Quantum Max Cut on a graph with 6 vertices and 8 edges

On 6 qubits, hᵢⱼ = (1 − SWAPᵢⱼ)/2 projects on a singlet. Bound the top eigenvalue λ of Σ hᵢⱼ over the 8 edges 1–2, 2–3, 2–5, 2–6, 3–4, 3–6, 4–5, 5–6.

Bounds are rounded outwards (lower ones down, upper ones up). Percentages come from the printed bounds, and the share of λ that the matching achieves is rounded down.

Any state's score bounds λ from below. A maximum cut, {1,3,5} | {2,4,6}, misses 2–6, and scores 7/2 as a product state. Singlets on the matching 1–2, 3–4, 5–6 leave 1/4 on the other edges, and score 3 + 5/4 = 4.25.

From above, a star of d edges has Σh ≤ (d+1)/2, so the positive parts of 2⟨h⟩ − 1 form a fractional matching. Its dual, yᵢ + yⱼ ≥ 1 with y = 1 on {2,3,5} (0 elsewhere), gives λ ≤ (8 + 3)/2 = 5.5.

Squares of Hermitian operators are nonnegative, and expand by h² = h and {hᵢⱼ, hᵢₖ} = (hᵢⱼ + hᵢₖ − hⱼₖ)/2. Images are under (3 5).
  (3 − 2h₁₂ − (h₂₃ + h₂₅ + h₂₆))² = 9 − 5h₁₂ − 3(h₂₃ + h₂₅ + h₂₆) − (h₁₃ + h₁₅ + h₁₆) − 0.5(h₃₅ + h₃₆ + h₅₆), weight 18
  (10 − 3h₂₃ − 6(h₃₄ + h₃₆))² = 100 − 33h₂₃ − 57(h₃₄ + h₃₆) − 9(h₂₄ + h₂₆) − 18h₄₆, weight 1, 2 images
  (3 − 2(h₃₄ + h₄₅))² = 9 − 6(h₃₄ + h₄₅) − 2h₃₅, weight 6
  (5 − 2h₂₆ − 3(h₃₆ + h₅₆))² = 25 − 10h₂₆ − 13.5(h₃₆ + h₅₆) − 3(h₂₃ + h₂₅) − 4.5h₃₅, weight 2
The weighted sum is ≥ 0, with constant 18×9 + 2×100 + 6×9 + 2×25 = 466. Dropping non-edges, each coefficient of −h should reach 93:
  1–2: 18×5 = 90, short by 3
  2–3, 2–5: 18×3 + 33 + 2×3 = 93
  2–6: 18×3 + 2×9 + 2×10 = 92, short by 1
  3–4, 4–5: 57 + 6×6 = 93
  3–6, 5–6: 18×0.5 + 57 + 2×13.5 = 93
Since h ≤ 1, λ ≤ (466 + 4)/93 < 5.0538.

Diagonalization certifies 4.85463 ≤ λ ≤ 4.85464. Measured from the lower end, the stars are 13% off and these squares 4.1%. At level k of a hierarchy, a semidefinite program finds the best sum of squares of degree-k polynomials in Paulis or swaps:
  Pauli level 1 (11 moments): λ ≤ 6.5001, 34% off
  swap level 1 (38 moments): λ ≤ 4.85524, 0.013% off
  Pauli level 2 (38 moments): λ ≤ 4.85464, <0.001% off
  swap level 2 (47 moments, 0.1 s): λ ≤ 4.85464, <0.001% off

Total spin 3 scores 0. For each lower total spin S, the top eigenvalue, and its bound from swap level 1 with ⟨hS²⟩ = S(S+1)⟨h⟩ imposed:
  S = 2, irrep [5,1], dimension 6 − 1 = 5: x/2 ≈ 2.684, where x⁴ − 13x³ + 57x² − 95x + 48 = 0; bound 2.685
  S = 1, irrep [4,2], dimension 15 − 6 = 9: 4.284; bound 4.288
  S = 0, irrep [3,3], dimension 20 − 15 = 5: x/2 ≈ 4.855, where x³ − 22x² + 156x − 356 = 0; bound 4.855
Only S = 0 has a bound reaching λ.

By the printed squares alone, the matching achieves 4.25/5.0538 ≥ 84.0% of λ.